Adsorbed layer on the triangular lattice, with V₁, V₃, W₁ and W₂

The infinite triangular lattice consists of the integer points (x, y), with metric R² = x² + xy + y². Each site has an occupation n = 0 or 1, and H = Σ V nᵢnⱼ + Σ W nᵢnⱼnₖ, counting each pair once, with couplings labelled by symmetry class. The particles model adatoms on the fcc hollow sites of a (111) face, ignoring any lower symmetry of the substrate. W₁ acts on every image of the equilateral triangle (0,0), (1,0), (0,1) (2 per site). W₂ acts on every image of the triangle (0,0), (1,0), (1,1) (6 per site).

class | R² | example | pairs per site
1 | 1 | (0,0) to (1,0) | 3
3 | 4 | (0,0) to (2,0) | 3

Bound the least energy per site E₀ at each coverage θ from 0 to 1, for (V₁, V₃, W₁, W₂) = (6, 2, −1, 1), (12, 1, 5, 2) and (10, 3, −5, 2).

With spatial averages θ = ⟨n⟩, P = ⟨nᵢnⱼ⟩ and T = ⟨nᵢnⱼnₖ⟩, the energy per site is E = 3V₁P₁ + 3V₃P₃ + 2W₁T₁ + 6W₂T₂. An inequality that holds in every state of a small cluster can be averaged over all the cluster's symmetry images. That makes it a linear constraint on these moments in any configuration, periodic or not. Below, a, b, c, … are the values on a cluster's sites, in order, and brackets give the classes of their pairs. Coexisting domains of two structures attain the chord between their points (θ, E). Kanamori's method proves a chord to be E₀ by writing E minus the chord as a sum of nonnegative terms.

For (6, 2, −1, 1), E = 18P₁ + 6P₃ − 2T₁ + 6T₂. A search of periodic cells suggests these structures, with moments (θ, P₁, P₃, T₁, T₂):
I: the empty lattice; (0, 0, 0, 0, 0); E = 0
II: particles only where x − y ≡ 0 mod 3 (3-site √3×√3 cell); (1/3, 0, 0, 0, 0); E = 0
III: particles only where x − y ≡ 0, 1 mod 4 (4-site cell); (1/2, 1/6, 1/6, 0, 1/12); E = 9/2
IV: vacancies only where x − y ≡ 0 mod 3 (3-site √3×√3 cell); (2/3, 1/3, 1/3, 0, 1/3); E = 10
V: vacancies only where x − y ≡ 0 mod 5 (5-site cell); (4/5, 3/5, 3/5, 2/5, 7/15); E = 82/5
VI: vacancies only where 2x − y ≡ 0 mod 7 (7-site √7×√7 cell); (6/7, 5/7, 5/7, 4/7, 4/7); E = 136/7
VII: the full lattice; (1, 1, 1, 1, 1); E = 28

On the equilateral triangle a (0,0), b (1,0), c (0,1) [all pairs in class 1; abc in T₁], ⟨ab(1−c) + ac(1−b) + bc(1−a)⟩ = 3P₁ − 3T₁, so L₁ = P₁ − T₁ ≥ 0.
Chord I–II is exact, as E = 2L₁ + 16P₁ + 6P₃ + 6T₂ ≥ 0.
On the equilateral triangle a (0,0), b (2,0), c (0,2) [all pairs in class 3], the integer N = a+b+c has ⟨N⟩ = 3θ and ⟨N²⟩ = 3θ + 6P₃, so (N−1)(N−2) ≥ 0 gives L₂ = 1 − 3θ + 3P₃ ≥ 0.
On the sites of L₁, L₃ = ⟨(1−a)(1−b)(1−c)⟩ = 1 − 3θ + 3P₁ − T₁ ≥ 0.
On a (0,0), b (1,0), c (2,0), d (0,1), e (1,1), add these lines, whose means follow the arrows:
  −(a + b + c) → −3θ
  ab + bc − de → P₁
  ac → P₃
  bde → T₁
  ade + cde → 2T₂
Over 2⁵ states the least sum is −1, so L₄ = 1 − 3θ + P₁ + P₃ + T₁ + 2T₂ ≥ 0.
Chord II–III is exact, as E − (27θ − 9) = L₂ + 5L₃ + 3L₄ ≥ 0.
On a (0,0), b (1,0), c (2,0), d (0,1), e (1,1), f (0,2), add:
  −2(a + c + f) → −6θ
  −2(bd + be + de) → −6P₁
  ac + af + cf → 3P₃
  3bde + abd + bce + def → 6T₁
  abe + ade + bcd + bdf + bef + cde → 6T₂
Over 2⁶ states the least sum is −3, so L₅ = 1 − 2θ − 2P₁ + P₃ + 2T₁ + 2T₂ ≥ 0.
Chord III–IV is exact, as E − (33θ − 12) = L₂ + 8L₃ + 3L₅ ≥ 0.
On (0,0), (1,0) [in class 1], L₆ = ⟨(1−a)(1−b)⟩ = 1 − 2θ + P₁ ≥ 0.
On the sites of L₅, add:
  2(b + d + e) − 4(a + c + f) → −6θ
  −(ab + ad + bc + ce + df + ef) − 4(bd + be + de) → −18P₁
  2(ac + af + cf) → 6P₃
  2(abd + bce + bde + def) → 8T₁
  abe + ade + bcd + bdf + bef + cde → 6T₂
Over 2⁶ states the least sum is −6, so L₇ = 3 − 3θ − 9P₁ + 3P₃ + 4T₁ + 3T₂ ≥ 0.
Chord IV–V is exact, as E − (48θ − 22) = 10L₃ + 6L₆ + 2L₇ ≥ 0.
On (0,0), (2,0) [in class 3], L₈ = ⟨(1−a)(1−b)⟩ = 1 − 2θ + P₃ ≥ 0.
On the centred hexagon a (1,0), b (2,0), c (0,1), d (1,1), e (2,1), f (0,2), g (1,2), add:
  d → θ
  −(ad + bd + cd + de + df + dg) − 2(ab + ac + be + cf + eg + fg) → −18P₁
  ag + bf + ce → 3P₃
  abd + acd + bde + cdf + deg + dfg → 6T₁
  abc + abe + acf + beg + cfg + efg → 6T₂
Over 2⁷ states the least sum is −3, so L₉ = 3 + θ − 18P₁ + 3P₃ + 6T₁ + 6T₂ ≥ 0.
Chord V–VI is exact, as E − (53θ − 26) = 8L₃ + 12L₆ + 3L₈ + L₉ ≥ 0.
On (0,0), (1,0), (1,1) [ab, bc in class 1; abc in T₂], L₁₀ = ⟨b(1−a)(1−c)⟩ = θ − 2P₁ + T₂ ≥ 0.
Chord VI–VII is exact, as E − (60θ − 32) = 2L₃ + 24L₆ + 6L₈ + 6L₁₀ ≥ 0.

So at chemical potential μ the ground state has θ = 1/3 for 0 < μ < 27, θ = 1/2 for 27 < μ < 33, θ = 2/3 for 33 < μ < 48, θ = 4/5 for 48 < μ < 53 and θ = 6/7 for 53 < μ < 60. A linear program at fixed θ also bounds E₀, starting from the range that the one-site moment leaves each term alone (Fréchet's inequalities). The table gives its bound at the θ of II, III, IV, V and VI as larger clusters are admitted, and the worst gap there, relative to the 76/27 by which II beats a random arrangement with the same θ, which has E = 76/27.

θ | 1/3 | 1/2 | 2/3 | 4/5 | 6/7 | gap
each term alone (Fréchet) | −2/3 | −1 | 20/3 | 76/5 | 132/7 | 195%
plus L on ≤ 3 sites | 0 | 4 | 8 | 16 | 136/7 | 71%
plus L on ≤ 5 sites | 0 | 9/2 | 9 | 16 | 136/7 | 36%
plus L on ≤ 6 sites | 0 | 9/2 | 10 | 82/5 | 136/7 | 0
plus L on ≤ 7 sites | 0 | 9/2 | 10 | 82/5 | 136/7 | 0

For (12, 1, 5, 2), E = 36P₁ + 3P₃ + 10T₁ + 12T₂. The candidates are:
I: θ = 0, E = 0
II: θ = 1/3, E = 0
VIII: particles only where x − y ≡ 0, 2 mod 5 (5-site cell); (2/5, 1/15, 2/15, 0, 0); E = 14/5
IX: particles only where y ≡ 0 mod 2 (2-site cell); (1/2, 1/6, 1/2, 0, 0); E = 15/2
X: vacancies only where x − y ≡ 0, 2 mod 5 (5-site cell); (3/5, 4/15, 1/3, 0, 1/5); E = 13
IV: θ = 2/3, E = 17
XI: vacancies only at (0,0), with periods (2,0), (0,2) (4-site 2×2 cell); (3/4, 1/2, 3/4, 1/4, 1/4); E = 103/4
VI: θ = 6/7, E = 283/7
VII: θ = 1, E = 61

Chord I–II is exact, as E = 36P₁ + 3P₃ + 10T₁ + 12T₂ ≥ 0.
Chord II–VIII is exact, as E − (42θ − 14) = 11L₃ + 3L₄ + 18T₁ + 6T₂ ≥ 0.
On the sites of L₉, add:
  −2(a + b + c + e + f + g) − 4d → −16θ
  −(ab + ac + be + cf + eg + fg) → −6P₁
  2(ag + bf + ce) → 6P₃
  3(abd + acd + bde + cdf + deg + dfg) → 18T₁
  2(abc + abe + acf + ade + adf + bcd + bdg + beg + cdg + cfg + def + efg) → 24T₂
Over 2⁷ states the least sum is −6, so L₁₁ = 3 − 8θ − 3P₁ + 3P₃ + 9T₁ + 12T₂ ≥ 0.
Chord VIII–IX is exact, as E − (47θ − 16) = 13L₃ + L₁₁ + 14T₁ ≥ 0.
On the sites of L₉, add:
  −(a + b + c + d + e + f + g) → −7θ
  −(ab + ac + ad + bd + be + cd + cf + de + df + dg + eg + fg) → −12P₁
  ag + bf + ce → 3P₃
  2(abd + acd + bde + cdf + deg + dfg) → 12T₁
  abc + abe + acf + ade + adf + bcd + bdg + beg + cdg + cfg + def + efg → 12T₂
Over 2⁷ states the least sum is −4, so L₁₂ = 4 − 7θ − 12P₁ + 3P₃ + 12T₁ + 12T₂ ≥ 0.
Chord IX–X is exact, as E − (55θ − 20) = 16L₃ + L₁₂ + 14T₁ ≥ 0.
On the rhombus a (0,0), b (1,0), c (0,1), d (1,1) [ab, ac, bc, bd, cd in class 1; abc, bcd in T₁; abd, acd in T₂], ⟨2abcd + b(1−a)(1−c)(1−d) + c(1−a)(1−b)(1−d)⟩ = 2θ − 6P₁ + 4T₁ + 2T₂, so L₁₃ = θ − 3P₁ + 2T₁ + T₂ ≥ 0.
Chord X–IV is exact, as E − (60θ − 23) = 20L₃ + 3L₅ + 6L₁₃ + 12T₁ ≥ 0.
On the sites of L₄, add:
  d + e − (a + c) → 0
  −(ad + bd + be + ce) − 2de → −6P₁
  ac → P₃
  abd + bce + bde → 3T₁
  ade + cde → 2T₂
Over 2⁵ states the least sum is −1, so L₁₄ = 1 − 6P₁ + P₃ + 3T₁ + 2T₂ ≥ 0.
Chord IV–XI is exact, as E − (105θ − 53) = 11L₃ + 39L₆ + 6L₁₃ + 3L₁₄ ≥ 0.
On the sites of L₁, ⟨a(1−b)(1−c) + b(1−a)(1−c) + c(1−a)(1−b)⟩ = 3θ − 6P₁ + 3T₁, so L₁₅ = θ − 2P₁ + T₁ ≥ 0.
Chord XI–VI is exact, as E − (137θ − 77) = 74L₆ + L₉ + 6L₁₀ + 4L₁₅ ≥ 0.
Chord VI–VII is exact, as E − (144θ − 83) = 80L₆ + 3L₈ + 12L₁₀ + 10L₁₅ ≥ 0.
So θ = 1/3 for 0 < μ < 42, θ = 2/5 for 42 < μ < 47, θ = 1/2 for 47 < μ < 55, θ = 3/5 for 55 < μ < 60, θ = 2/3 for 60 < μ < 105, θ = 3/4 for 105 < μ < 137 and θ = 6/7 for 137 < μ < 144. At θ = 2/3 the linear program's bound, with Fréchet's inequalities always kept, drops from 17 to 145/9 without L₃ and 50/3 without L₁₃. No other single L matters there.

For (10, 3, −5, 2), E = 30P₁ + 9P₃ − 10T₁ + 12T₂. The candidates are:
I: θ = 0, E = 0
II: θ = 1/3, E = 0
XII: particles only at (0,0), (3,0), (1,1), (3,1), (0,2), (1,2), (2,3), with periods (4,0), (0,4) (16-site 4×4 cell); (7/16, 1/8, 1/8, 1/16, 0); E = 17/4
XIII: particles only where 2x − y ≡ 0, 1, 3, 4 mod 8 (8-site cell); (1/2, 5/24, 1/6, 1/8, 1/24); E = 7
XIV: vacancies only where x − y ≡ 0, 1 mod 5 (5-site cell); (3/5, 1/3, 4/15, 1/5, 2/15); E = 12
XV: vacancies only where 2x − y ≡ 0, 1 mod 7 (7-site √7×√7 cell); (5/7, 10/21, 10/21, 2/7, 2/7); E = 134/7
XVI: vacancies only where 2x − y ≡ 0, 1 mod 8 (8-site cell); (3/4, 13/24, 1/2, 3/8, 3/8); E = 43/2
VI: θ = 6/7, E = 29
VII: θ = 1, E = 41

Chord I–II is exact, as E = 10L₁ + 20P₁ + 9P₃ + 12T₂ ≥ 0.
On the rhombus a (0,0), b (1,0), c (0,1), d (1,1) [bc in class 1; abc, bcd in T₁; abd, acd in T₂], ⟨abd(1−c) + acd(1−b) + 2bc(1−a)(1−d)⟩ = 2P₁ − 4T₁ + 2T₂, so L₁₆ = P₁ − 2T₁ + T₂ ≥ 0.
On a (0,0), b (1,0), c (2,0), d (0,1), e (0,2), add:
  −(a + c + e) → −3θ
  −bd → −P₁
  ac + ae + ce → 3P₃
  abd → T₁
  bcd + bde → 2T₂
Over 2⁵ states the least sum is −1, so L₁₇ = 1 − 3θ − P₁ + 3P₃ + T₁ + 2T₂ ≥ 0.
Chord II–XII is exact, as E − ((204/5)θ − 68/5) = (53/5)L₃ + (6/5)L₁₆ + 3L₁₇ + (24/5)T₂ ≥ 0.
On a (2,−1), b (0,0), c (1,0), d (2,0), e (3,0), f (0,1), g (1,1), k (2,1), l (−1,2), m (0,2), o (1,2), p (2,2), r (0,3), add:
  −2(a + b + e + l + p + r) − 8(c + d + f + k + m + o) − 14g → −74θ
  3(cd + cf + dk + fm + ko + mo) + 2(cg + dg + fg + gk + gm + go) + ac + ad + bc + bf + de + ek + fl + kp + lm + mr + op + or → 42P₁
  2(co + dm + fk) + af + ak + bd + bm + ce + cl + dp + eo + fr + kr + lo + mp → 18P₃
  2(ag + bg + eg + gl + gp + gr) − 2(ab + ae + bl + ep + lr + pr) → 0, in a further class 2, with R² = 3
  −(cdg + cfg + dgk + fgm + gko + gmo) − 2(acd + bcf + dek + flm + kop + mor) → −18T₁
  4(abc + ade + bfl + ekp + lmr + opr) + 2(cgk + cgm + dfg + dgo + fgo + gkm) → 36T₂
Over 2¹³ states the least sum is −26, so L₁₈ = 13 − 37θ + 21P₁ + 9P₃ − 9T₁ + 18T₂ ≥ 0.
Chord XII–XIII is exact, as E − (44θ − 15) = 7L₃ + (3/2)L₁₇ + (1/2)L₁₈ ≥ 0.
On the centred triangle a (1,−1), b (−1,0), c (0,0), d (0,1) [ac, bc, cd in class 1; abc, acd, bcd in T₂], L₁₉ = ⟨abcd + c(1−a)(1−b)(1−d)⟩ = θ − 3P₁ + 3T₂ ≥ 0.
On the sites of L₉, add:
  −2(a + b + c + e + f + g) → −12θ
  −(ab + ac + ad + bd + be + cd + cf + de + df + dg + eg + fg) → −12P₁
  2(ag + bf + ce) → 6P₃
  abd + acd + bde + cdf + deg + dfg → 6T₁
  2(abc + abe + acf + beg + cfg + efg) + ade + adf + bcd + bdg + cdg + def → 18T₂
Over 2⁷ states the least sum is −6, so L₂₀ = 1 − 2θ − 2P₁ + P₃ + T₁ + 3T₂ ≥ 0.
Chord XIII–XIV is exact, as E − (50θ − 18) = 2L₂ + 13L₃ + L₁₉ + 3L₂₀ ≥ 0.
On a (0,0), b (1,0), c (2,0), d (0,1), e (1,1), f (2,1), g (0,2), k (1,2), add:
  −(b + d + e) − 3a − 5(c + f + g + k) → −26θ
  2(ef + ek) + ce + eg − (ab + ad) − 2(bc + dg) − 3(be + de) − 4bd → −10P₁
  2(ac + ag + bk + cg + df) → 10P₃
  bf + ck + dk + fg − (bg + cd) − 2ae → 0, in class 2
  abd + bce + bde + deg − (cef + egk) → 2T₁
  3(bcd + bdg) + 2(abe + ade) + bcf + beg + cde + cfk + dgk + fgk − (cek + efg) → 14T₂
Over 2⁸ states the least sum is −14, so L₂₁ = 7 − 13θ − 5P₁ + 5P₃ + T₁ + 7T₂ ≥ 0.
On the sites of L₂₁, add:
  −2(b + d + f + k) − 3a − 5(c + g) → −21θ
  −(ab + ad + bd + fk) − 2(be + de) → −8P₁
  2(ac + ag + cg) + bk + df → 8P₃
  bf + dk − 2ae → 0, in class 2
  abd + bce + deg + efk → 4T₁
  2(abe + ade) + bcd + bdg + beg + cde + cfk + fgk → 10T₂
Over 2⁸ states the least sum is −11, so L₂₂ = 11 − 21θ − 8P₁ + 8P₃ + 4T₁ + 10T₂ ≥ 0.
Chord XIV–XV is exact, as E − ((125/2)θ − 51/2) = 13L₃ + L₂₁ + (1/2)L₂₂ ≥ 0.
On the regular hexagon a (1,0), b (2,0), c (0,1), d (2,1), e (0,2), f (1,2), add:
  −(a + b + c + d + e + f) → −6θ
  −(ab + ac + bd + ce + df + ef) → −6P₁
  af + be + cd → 3P₃
  abc + abd + ace + bdf + cef + def → 6T₂
Over 2⁶ states the least sum is −4, so L₂₃ = 4 − 6θ − 6P₁ + 3P₃ + 6T₂ ≥ 0.
Chord XV–XVI is exact, as E − (66θ − 28) = 18L₃ + 2L₇ + L₂₃ ≥ 0.
Chord XVI–VI is exact, as E − (70θ − 31) = 22L₃ + 3L₈ + 2L₉ ≥ 0.
Chord VI–VII is exact, as E − (84θ − 43) = 10L₃ + 24L₆ + 9L₈ + 12L₁₀ ≥ 0.
So θ = 1/3 for 0 < μ < 204/5, θ = 7/16 for 204/5 < μ < 44, θ = 1/2 for 44 < μ < 50, θ = 3/5 for 50 < μ < 125/2, θ = 5/7 for 125/2 < μ < 66, θ = 3/4 for 66 < μ < 70 and θ = 6/7 for 70 < μ < 84.

The searches whose results were kept took 3 s.